Choosing N-representability conditions beyond P, Q and G: two C–H σ bonds of 1,1-difluoroethane

1,1-difluoroethane (C₂H₄F₂, SMILES CC(F)F, with its heavy atoms numbered from the left). Bond lengths in Å: C1–H6, C1–H7 1.09. We keep 4 electrons in 4 localized RHF/6-31G* orbitals, and freeze the other 30. Filled in the mean field: 1 = σ(C1–H6), 2 = σ(C1–H7). Empty: 3 = σ*(C1–H6), 4 = σ*(C1–H7).

H = Σ h_pq E_pq + ½ Σ (pq|rs)(E_pq E_rs − δ_qr E_ps), where E_pq = a_p†a_q + b_p†b_q, and a and b annihilate up and down electrons. Our bounds are for this finite model, defined by these rounded integrals, with h_pq = h_qp, (pq|rs) = (qp|rs) = (rs|pq) and all others zero. All energies are in millihartree.
h11 = −2173, h22 = −2173, h33 = −1300, h44 = −1300, h12 = −137, h13 = −170, h14 = −57, h23 = −57, h24 = −170, h34 = −35
(11|11) = 690, (11|22) = 407, (11|33) = 635, (11|44) = 416, (22|22) = 690, (22|33) = 416, (22|44) = 635, (33|33) = 636, (33|44) = 424, (44|44) = 636
(12|12) = 17, (13|13) = 155, (14|14) = 20, (23|23) = 20, (24|24) = 155, (34|34) = 21
(11|12) = 20, (11|13) = −3, (11|14) = 10, (11|23) = 27, (11|24) = 95, (11|34) = 7, (22|12) = 20, (22|13) = 95, (22|14) = 27, (22|23) = 10, (22|24) = −3, (22|34) = 7, (33|12) = 13, (33|13) = −13, (33|14) = 5, (33|23) = 20, (33|24) = 100, (33|34) = 1, (44|12) = 13, (44|13) = 100, (44|14) = 20, (44|23) = 5, (44|24) = −13, (44|34) = 1
(12|13) = 7, (12|14) = 16, (12|23) = 16, (12|24) = 7, (12|34) = 15, (13|14) = 4, (13|23) = −3, (13|24) = 40, (13|34) = −4, (14|23) = 15, (14|24) = −3, (14|34) = 18, (23|24) = 4, (23|34) = 18, (24|34) = −4

How cheaply can we bound the energy E of the lowest singlet to within 0.07? The variational 2-RDM (two-electron reduced density matrix) lower bound, or bootstrap, is a semidefinite program. Its unknowns are the one- and two-body moments (expectation values), and it minimizes ⟨H⟩ under conditions that the true state meets. The moments that it finds, the minimizer, need not be those of any state. They can be taken real, and averaged over spin rotations. We start with the sum rules ⟨N⟩ = 4, ⟨E_pq N⟩ = 4⟨E_pq⟩ and ⟨S²⟩ = 0, and with ⟨O†O⟩ ≥ 0 for every O that removes two electrons (the P condition), adds two (Q) or moves one (G). At each step we try further conditions, going on to larger ones, up to a limit, if none gains much. We shortlist them by their results, and from that list keep the cheapest that meets the target, or else the cheapest that gains at least nine tenths as much as the best.

For orbital 1, say, α1 = a1†a1, β1 = b1†b1, α1′ = 1 − α1, n1 = E11, m1 = 2 − n1, S1 is its spin, and z1, s1 and d1 project on zero, single and double occupation. A configuration lists the number of electrons in each orbital. The upper bound comes from a trial state, here the lowest singlet eigenvector, at −5748.301. Its main configurations, with their weights rounded down, are 2200 98.2%, 0220 0.77%, 2002 0.77%, 1111 0.11%. Numbers are computed in floating point unless they are called proved. Proved bounds are rounded outwards. Unproved energies and gains can be off by 1 in their last digit, as we round them so that they add up. Working uses the printed numbers, an expectation value given without working uses the unrounded moments, and a 0 may be a small number rounded.

Step 1. P, Q and G give −5749.266, which leaves a gap of 0.965. We show a few of the moments, rounded, in units of 10⁻⁵. We mostly pick ones that differ a lot from the trial state's, or that a test below depends on.
moment | meaning | trial state | minimizer
m1m2 | holes in σ(C1–H6) times holes in σ(C1–H7) | 156 | 393
m1n3 | holes in σ(C1–H6) times electrons in σ*(C1–H6) | 3275 | 3471
m2n3 | holes in σ(C1–H7) times electrons in σ*(C1–H6) | 182 | 394
m2n4 | holes in σ(C1–H7) times electrons in σ*(C1–H7) | 3275 | 3471
n3n4 | electrons in σ*(C1–H6) times electrons in σ*(C1–H7) | 143 | 390
E31² | a pair from σ(C1–H6) to σ*(C1–H6) | −17656 | −18216
E42² | a pair from σ(C1–H7) to σ*(C1–H7) | −17656 | −18216
Against the trial state, the minimizer changes the terms of H that move no electrons by +0.82. Among the others, it saves most on moving a pair from σ(C1–H6) to σ*(C1–H6) (−0.87), then a pair from σ(C1–H7) to σ*(C1–H7) (−0.87).
With K = n3 + n4 electrons excited, ⟨K(K − 1)⟩/⟨K⟩ would be 1 for double excitations alone. It is 1.02 in the trial state and 1.19 in the minimizer, whose excitations come in larger bunches.

Erdahl's T1 condition is ⟨O†O + OO†⟩ ≥ 0 for any sum O of products of three annihilators. The three-body terms cancel. T2 is like T1, but for products of a creator followed by two annihilators. The negative eigenvalues of the whole T1 matrix, over spin orbitals, add up to −884 in those units, with most weight on products of the orbitals 134 (16%), 234 (16%), 123 (16%) and 124 (16%). Those of T2 add up to −5186, led by 3†24 (8%), 4†13 (8%), 1†24 (8%) and 2†13 (8%).

To find the numbered tests, we scan thousands of simple inequalities at the minimizer, and pick a few that it breaks, favouring short ones with a large estimated gain. For contrast, we sometimes add one that it meets.

(1) This tests the amplitude for moving two electrons from σ(C1–H7) and σ*(C1–H6) to σ(C1–H6) and σ*(C1–H7) with the T1 operators u = a2b3a4, v = a1a3b3 and w = a1a4b4, writing (u,v) for ⟨u†v + vu†⟩.
(u,u) = ⟨α2β3α4 + α2′β3′α4′⟩ = ⟨½ m2 − ¼ m2n3 − ¼ m2n4 + ¼ n3n4 − ⅓ S2·S3 + ⅓ S2·S4 − ⅓ S3·S4⟩ = ½(1762) − ¼(394) − ¼(3471) + ¼(390) − ⅓(34) + ⅓(−37) − ⅓(−35) = 0.25
(v,v) = ⟨α1α3β3 + α1′α3′β3′⟩ = ⟨½ m1 + d3 − ½ m1n3⟩ = ½(1762) + 856 − ½(3471) = 1.5
(w,w) = ⟨α1α4β4 + α1′α4′β4′⟩ = ⟨½ m1 + d4 − ½ m1n4⟩ = ½(1762) + 856 − ½(394) = 1540
(u,v) = ⟨−a2†a4†a3a1⟩ = ⟨−⅙ E21E43 + ⅙ E41E23⟩ = −⅙(−49) + ⅙(−42) ≈ 1.2
(u,w) = ⟨−a1†b4†b3a2⟩ = ⟨−⅓ E12E43 − ⅙ E42E13⟩ = −⅓(−1202) − ⅙(943) = 243.5
(v,w) = ⟨a4†b4†b3a3⟩ = ⟨½ E43²⟩ = ½(484) = 242
For O = 5u + 3v − w, (O,O) = 25(0.25) + 9(1.5) + 1540 + 30(1.2) − 10(243.5) − 6(242) ≈ −2291, which is impossible. The trial state gives 14.2.

(2) This tests the amplitude for moving two electrons from σ(C1–H7) and σ*(C1–H6) to σ(C1–H6) and σ*(C1–H7) with the T2 operators u = E43a1, v = E21a1 and w = E34a1.
(u,u) = ⟨n3 − ½ m1n3 + ½ m1n4 − ½ n3n4 − 2 S3·S4⟩ = 1762 − ½(3471) + ½(394) − ½(390) − 2(−35) = 98.5
(v,v) = ⟨½ m2 + z1 − ½ m1m2⟩ = ½(1762) + 855 − ½(393) = 1539.5
(w,w) = ⟨n4 + ½ m1n3 − ½ m1n4 − ½ n3n4 − 2 S3·S4⟩ = 1762 + ½(3471) − ½(394) − ½(390) − 2(−35) = 3175.5
(u,v) = ⟨½ E12E43⟩ = ½(−1202) = −601
(u,w) = ⟨E43²⟩ = 484
(v,w) = ⟨½ E21E43⟩ = ½(−49) = −24.5
For O = 6u + 2v − w, (O,O) = 36(98.5) + 4(1539.5) + 3175.5 + 24(−601) − 12(484) − 4(−24.5) = −7254.5, which is impossible. The trial state gives 1686. Mixing in 7254.5/8940.5 ≈ 81% of the trial state would repair it, so alone it can close at most that much of the gap.

Braces limit O to some orbitals. Three sets in braces give the orbitals for each of O's three factors. Doublet or quartet limits O to that spin.
A condition's cost is its number of Lagrange multipliers: one for an equation or inequality, and r(r + 1)/2 for each spin block with r rows, which makes 424 for P, Q and G. Its least eigenvalue is that of its matrix at the current minimizer, in the moments' units, with a row for each distinct product of operators. Its gain is the rise in the bound when we add it and solve again.
To search for good orbitals for a type of condition, we estimate the gains of many choices, solve with up to three of the most promising, and list the best. Other candidates may just take the orbitals of a numbered test. In all we solve with 15 conditions, and list 8.
condition | cost | least eigenvalue | gain
(1) alone | 1 | – | 0.686
(2) alone | 1 | – | 0.408
(1) with any coefficients | 6 | −71 | 0.743
(2) for every choice of orbitals | 24 | – | 0.410
T1 on {2}{2,4}{1,2,3} | 31 | −64 | 0.487
doublet T2 on {1,3}†{2,4}{2,4} | 36 | −65 | 0.280
T1 on {1,2,4} | 37 | −37 | 0.203
T2 on {1,4} | 39 | −21 | 0.010
We keep (1) alone, and the gap falls to 0.279.

Step 2.
moment | meaning | trial state | minimizer
d4 | σ*(C1–H7) doubly occupied | 800 | 817
n3n4 | electrons in σ*(C1–H6) times electrons in σ*(C1–H7) | 143 | 320
S1·S4 | spin correlation of σ(C1–H6) and σ*(C1–H7) | 26 | 45
S2·S3 | spin correlation of σ(C1–H7) and σ*(C1–H6) | 26 | −18
E41E32 | electrons from σ(C1–H6) to σ*(C1–H7) and from σ(C1–H7) to σ*(C1–H6) | −834 | −2344

The negative eigenvalues of T1 add up to −608, led by 124 (22%), 134 (21%), 123 (13%) and 133 (12%). Those of T2 add up to −3054, led by 3†24 (9%), 2†13 (9%), 4†24 (8%) and 1†14 (7%).

(3) W = S3·S4 − S1·S4 vanishes unless σ*(C1–H7) has an unpaired electron. If only orbital 3 has one too, W ≥ −¾, and if only 1 has, W ≥ −¼. If both have, W is 0 in the quartet and ±½√3 in the doublets. So, rounding down, W ≥ −⅞ s4.
⟨⅞ s4 + S3·S4 − S1·S4⟩ = ⅞(106) + (−89) − 45 ≈ −41, which is impossible. The trial state gives 5.4.

(4) The spin of σ(C1–H6) can couple to σ*(C1–H7) only while that holds one electron, and S1·S4 is −¾ in a singlet and ¼ in a triplet. So S1·S4 ≤ ¼ s4.
⟨¼ s4 − S1·S4⟩ = ¼(106) − 45 = −18.5, which is impossible. The trial state gives 2.4.

We can ask that a few orbitals have a positive reduced density matrix, with only the electron numbers and spins that the other orbitals can complete. Its higher moments are new unknowns, shared with any other condition on those orbitals. A density matrix has a row for each allowed state. Higher moments are chosen to make the least eigenvalue as large as possible, even where kept conditions share them.
We solve with 14 conditions, and list 9.
condition | cost | least eigenvalue | gain
(3) alone | 1 | – | 0.021
(4) alone | 1 | – | 0.014
T1 on {2,4} | 3 | −11 | 0.021
quartet T1 | 10 | 0 | 0.000
density matrix of {1,4} | 15 | −11 | 0.016
(3) for every choice of orbitals | 24 | – | 0.021
T1 on {1,2,4} | 37 | −31 | 0.096
doublet T2 on {3,4}†{1}{1,3,4} | 55 | −31 | 0.019
quartet T2 on {1,2,3,4}†{1,4}{3,4} | 78 | −36 | 0.119
We keep quartet T2 on {1,2,3,4}†{1,4}{3,4}, and the gap falls to 0.160.

Step 3.
moment | meaning | trial state | minimizer
m2n3 | holes in σ(C1–H7) times electrons in σ*(C1–H6) | 182 | 232
m2n4 | holes in σ(C1–H7) times electrons in σ*(C1–H7) | 3275 | 3316
n3n4 | electrons in σ*(C1–H6) times electrons in σ*(C1–H7) | 143 | 191
S2·S3 | spin correlation of σ(C1–H7) and σ*(C1–H6) | 26 | 15
E41E32 | electrons from σ(C1–H6) to σ*(C1–H7) and from σ(C1–H7) to σ*(C1–H6) | −834 | −1087

The negative eigenvalues of T1 add up to −197, led by 124 (19%), 134 (19%), 123 (17%) and 234 (15%). Those of T2 add up to −1041, led by 3†24 (8%), 4†24 (7%), 2†13 (7%) and 1†24 (6%).

(5) An odd number of electrons in σ(C1–H6), σ(C1–H7) and σ*(C1–H6) leaves a net spin. With Y = m1 − m2 − n3 + 1 and T = S1 + S2 + S3, Y + 2Tz is odd, so its square is at least 1, and averaging over rotations gives 3Y² + 4T² ≥ 3.
⟨Y²⟩ = ⟨1 + 3 m1 − m2 − n3 + 2 z1 + 2 z2 + 2 d3 − 2 m1m2 − 2 m1n3 + 2 m2n3⟩ = 100000 + 3(1730) − 1741 − 1742 + 2(802) + 2(801) + 2(808) − 2(204) − 2(3316) + 2(232) = 99953
⟨T²⟩ = ⟨¾ s1 + ¾ s2 + ¾ s3 + 2 S1·S2 + 2 S1·S3 + 2 S2·S3⟩ = ¾(126) + ¾(139) + ¾(127) + 2(−77) + 2(−43) + 2(15) = 84
⟨3Y² + 4T² − 3⟩ = 3(99953) + 4(84) − 300000 = 195, so it holds. The trial state gives 315.

(6) This tests the amplitude for moving two electrons from σ(C1–H7) and σ*(C1–H6) to σ(C1–H6) and σ*(C1–H7) with the T1 operators u = a2a3b4, v = a1a3b3, w = a1b1a3 and x = a1a4b4.
(u,u) = ⟨α2α3β4 + α2′α3′β4′⟩ = ⟨½ m2 − ¼ m2n3 − ¼ m2n4 + ¼ n3n4 + ⅓ S2·S3 − ⅓ S2·S4 − ⅓ S3·S4⟩ = 73
(v,v) = ⟨α1α3β3 + α1′α3′β3′⟩ = ⟨½ m1 + d3 − ½ m1n3⟩ = 14
(w,w) = ⟨α1β1α3 + α1′β1′α3′⟩ = ⟨½ n3 + z1 − ½ m1n3⟩ = 14
(x,x) = ⟨α1α4β4 + α1′α4′β4′⟩ = ⟨½ m1 + d4 − ½ m1n4⟩ = 1563
(u,v) = ⟨a2†b4†b3a1⟩ = ⟨⅓ E21E43 + ⅙ E41E23⟩ = −24
(u,w) = ⟨−a2†b4†b1a1⟩ = ⟨−½ E21E41⟩ = 8
(u,x) = ⟨a1†a4†a3a2⟩ = ⟨⅙ E12E43 − ⅙ E42E13⟩ = −349
(v,w) = ⟨b3†b1α1′ − b3†b1α3⟩ = ⟨−½ E31n3 + ½ E31m1⟩ = −4
(v,x) = ⟨a4†b4†b3a3⟩ = ⟨½ E43²⟩ = 139
(w,x) = ⟨−a4†b4†b1a3⟩ = ⟨−½ E41E43⟩ = 4
For O = 4u − 2v − w + x, (O,O) = 16(73) + 4(14) + 14 + 1563 − 16(−24) − 8(8) + 8(−349) + 4(−4) − 4(139) − 2(4) = −251, which is impossible. The trial state gives 10.5.

We solve with 15 conditions, and list 8.
condition | cost | least eigenvalue | gain
quartet T1 | 10 | 0 | 0.000
(5) for every choice of orbitals | 12 | – | 0.000
quartet T2 on {3,4}†{1,4}{2,4} | 21 | −3.6 | 0.017
(6) for every choice of orbitals | 24 | – | 0.029
T1 on {1,2,4} | 37 | −4.6 | 0.018
T2 on {1,2} | 39 | 12 | 0.000
T1 on {1,2}{3,4}{1,3,4} | 115 | −21 | 0.073
doublet T2 on {2,4}†{1,3}{1,3,4} | 136 | −18 | 0.052
We keep T1 on {1,2}{3,4}{1,3,4}, and the gap falls to 0.087.

Step 4.
moment | meaning | trial state | minimizer
m1n3 | holes in σ(C1–H6) times electrons in σ*(C1–H6) | 3275 | 3289
m2n4 | holes in σ(C1–H7) times electrons in σ*(C1–H7) | 3275 | 3306
n3n4 | electrons in σ*(C1–H6) times electrons in σ*(C1–H7) | 143 | 160
S3·S4 | spin correlation of σ*(C1–H6) and σ*(C1–H7) | −68 | −74
E41E32 | electrons from σ(C1–H6) to σ*(C1–H7) and from σ(C1–H7) to σ*(C1–H6) | −834 | −1117
Against the trial state, the minimizer changes the terms of H that move no electrons by +0.179. Among the others, it saves most on moving two electrons from σ(C1–H6) and σ(C1–H7) to σ*(C1–H6) and σ*(C1–H7) (−0.141), then a pair from σ(C1–H7) to σ*(C1–H7) (−0.092).

The negative eigenvalues of T1 add up to −90, led by 134 (19%), 234 (17%), 124 (17%) and 123 (15%). Those of T2 add up to −528, led by 2†13 (8%), 3†24 (7%), 1†24 (7%) and 4†24 (7%).

(7) This tests the amplitude for moving a pair from σ(C1–H6) to σ(C1–H7) with the T1 operators u = b1a3a4, v = a2b2a4, w = a1b3a4 and x = a1b1a4.
(u,u) = ⟨β1α3α4 + β1′α3′α4′⟩ = ⟨½ m1 − ¼ m1n3 − ¼ m1n4 + ¼ n3n4 − ⅓ S1·S3 − ⅓ S1·S4 + ⅓ S3·S4⟩ = 11
(v,v) = ⟨α2β2α4 + α2′β2′α4′⟩ = ⟨½ n4 + z2 − ½ m2n4⟩ = 11
(w,w) = ⟨α1β3α4 + α1′β3′α4′⟩ = ⟨½ m1 − ¼ m1n3 − ¼ m1n4 + ¼ n3n4 − ⅓ S1·S3 + ⅓ S1·S4 − ⅓ S3·S4⟩ = 77
(x,x) = ⟨α1β1α4 + α1′β1′α4′⟩ = ⟨½ n4 + z1 − ½ m1n4⟩ = 1564
(u,v) = ⟨−a3†b1†b2a2⟩ = ⟨−½ E12E32⟩ = 5
(u,w) = ⟨−a1†b3†b1a3⟩ = ⟨⅔ S1·S3⟩ = −28
(u,x) = ⟨a3†a1β1′ − a3†a1α4⟩ = ⟨½ E31m1 − ⅙ E31n4 + ⅙ E41E34⟩ = 16
(v,w) = ⟨a1†b3†b2a2⟩ = ⟨½ E12E32⟩ = −5
(v,x) = ⟨a2†b2†b1a1⟩ = ⟨½ E21²⟩ = 126
(w,x) = ⟨−b3†b1α1′ + b3†b1α4⟩ = ⟨−½ E31m1 + ⅓ E31n4 + ⅙ E41E34⟩ = −14
For O = 18u − 14v + 6w + x, (O,O) = 324(11) + 196(11) + 36(77) + 1564 − 504(5) + 216(−28) + 36(16) − 168(−5) − 28(126) + 12(−14) = −792, which is impossible. The trial state gives 310.

We solve with 11 conditions, and list 6.
condition | cost | least eigenvalue | gain
(7) with any coefficients | 10 | −1.5 | 0.001
(7) for every choice of orbitals | 24 | – | 0.001
T1 on {1,2,3} | 37 | −0.47 | 0.000
T2 on {1,2} | 39 | 11 | 0.000
quartet T2 on {1,3}†{1,3,4}{2,3,4} | 78 | −5.7 | 0.046
doublet T2 on {2,4}†{1,3}{1,3,4} | 136 | −2.3 | 0.005
The last addition has cut the gain of doublet T2 on {2,4}†{1,3}{1,3,4} from 0.052 to 0.005. We keep quartet T2 on {1,3}†{1,3,4}{2,3,4}, and the gap falls to 0.041.

T2′ extends T2 by letting each of its two squares add its own single annihilators, on any of the same orbitals, to O.
These four additions cost 272, and meet the target. Leaving out each addition in turn would lose 0.000, 0.007, 0.034 and 0.046. So quartet T2 on {1,2,3,4}†{1,4}{3,4}, the costliest that the target can spare, could now be dropped, which would save 78 and leave a gap of 0.048. For comparison, P, Q and G would leave 0.023 with all of T1 at a cost of 220, or 0.000 with all of T2′ at a cost of 2928.

For the conditions that we kept, the Lagrange multipliers write H as a constant plus terms with nonnegative expectation values (a sum-of-squares certificate, too long to print). Rounding them and the trial state, checking in exact arithmetic and rounding the result outwards proves −5748.343 ≤ E ≤ −5748.301.
Evaluating the certificate in the trial state shows where the remaining gap is, rounded so as to add up: 0.001 in P, 0.009 in Q, 0.025 in G, 0.001 in quartet T2 on {1,2,3,4}†{1,4}{3,4}, 0.004 in T1 on {1,2}{3,4}{1,3,4} and 0.001 in quartet T2 on {1,3}†{1,3,4}{2,3,4}. The other condition has under 0.001.